Temple's bound with a proved gap for a 12-site piece of the square lattice in the Hubbard model

The sites, with one orbital each, lie on a square grid:

         1
 2   3   4   5
 6   7   8   9  10
    11  12

The 15 nearest-neighbour bonds are 2–3–4–5, 6–7–8–9–10, 11–12, 1–4, 2–6, 3–7, 4–8, 5–9, 7–11 and 8–12. The Hamiltonian is H = −t Σ hᵢⱼ + U Σ nᵢ↑nᵢ↓, where hᵢⱼ = Σσ (c†ᵢσ cⱼσ + h.c.) hops along a bond. Here t = 1 and U = 3, so energies are in units of t.

With three electrons and total spin 1/2, this finite lattice model has 572 multiplets, with energies E₀ ≤ E₁ ≤ …. We bound E₀ from both sides, using only products of the Hamiltonian with vectors.

Bounds are rounded outwards: lower ones (including Temple's ρ) down, and upper ones (the mean energies) up. Differences and percentages come from the printed numbers.

Temple's inequality says that a state with mean energy m and variance σ² gives E₀ ≥ m − σ²/(ρ − m), provided that m < ρ ≤ E₁. It follows from ⟨(H − E₀)(H − ρ)⟩ ≥ 0. A Ritz value for E₁ is an upper bound, so it can't serve as ρ. But the repulsion is positive, so no level Eⱼ falls as U grows, and at U = 0 all are known. The one-electron levels are ±2.9167, ±1.8217, ±1.4570, ±1.0253 and 0 (four times). Listing their occupations from the lowest up, the free doublets begin:

level | occupations | energy
E₀ | 21 | −7.6551
E₁ | 201 | −7.2904
E₂ | 2001 | −6.8587
E₃ | 12 | −6.5601
E₄–E₅ | 111 | −6.1954

The free E₁ gives ρ = −7.291, but at U = 3 the best trial state has m = −7.2267758, which is above it. So start from E₂ ≥ −6.859 and raise U in steps, with the start and the steps planned from the numerical low spectrum up to the final U. Eⱼ ≥ x means that at most j levels lie below x, so finding i of them in a window under x leaves at most j − i below the window, there and at all larger U. Residuals verify each value to 10⁻⁴ (<0.01 s in all, without the planning).

U | known | eigenvalues found below that | conclusion
3 | E₂ ≥ −6.859 | −6.8694 | E₁ ≥ −6.870

So ρ = −6.870 is valid at U = 3. The trial states are Lanczos vectors grown from the free ground doublet, which has Σ⟨nᵢ↑nᵢ↓⟩ = 0.0007 + 0.0057 + 0.0219 + 0.0355 + 0.0102 + 0.0085 + 0.0546 + 0.0488 + 0.0185 + 0.0006 + 0.0045 + 0.0029 = 0.2124, and so m ≈ −7.6551 + 3×0.2124. The tridiagonal matrix begins with −7.02, 1.33, −0.07, −0.02, 0.29 on its diagonal and 1.23, 2.73, 2.98, 3.06 beside it. Lehmann's bound is Temple's for the vector of the same Krylov space that makes it highest. Widths are shares of the 0.209 that m gains in all.

Lanczos steps | m ≥ E₀ | σ² | ρ − m | Temple | width | Lehmann | width
0 | −7.018 | 1.505 | 0.148 | −17.2 | 4872% | −17.2 | 4872%
1 | −7.194 | 0.151 | 0.324 | −7.67 | 228% | −7.62 | 204%
2 | −7.218 | 0.0336 | 0.348 | −7.315 | 46% | −7.296 | 37%
3 | −7.224 | 0.00928 | 0.354 | −7.251 | 13% | −7.244 | 9.6%
4 | −7.22595 | 0.00230 | 0.35595 | −7.2325 | 3.1% | −7.2307 | 2.3%
6 | −7.226533 | 0.000524 | 0.356533 | −7.2281 | 0.75% | −7.22730 | 0.37%
8 | −7.226689 | 0.000192 | 0.356689 | −7.22723 | 0.26% | −7.22690 | 0.10%
10 | −7.226756 | 0.000075 | 0.356756 | −7.22697 | 0.10% | −7.226817 | 0.029%
12 | −7.2267758 | 0.0000173 | 0.3567758 | −7.226825 | 0.024% | −7.226793 | 0.0082%

Taking E₀ ≈ −7.2267758, after one step the upper bound is off by 0.033 and Temple's by 0.44. The inequality allows the admixed states to sit at ρ, 0.357 above E₀, while their typical excitation energy σ²/(m − E₀) is 0.151/0.033 ≈ 4.6. Temple's last bound is −7.226825, and Lehmann's best gives −7.226793 ≤ E₀ ≤ −7.2267758. This doublet is nondegenerate, with the next at least 0.3567758 higher.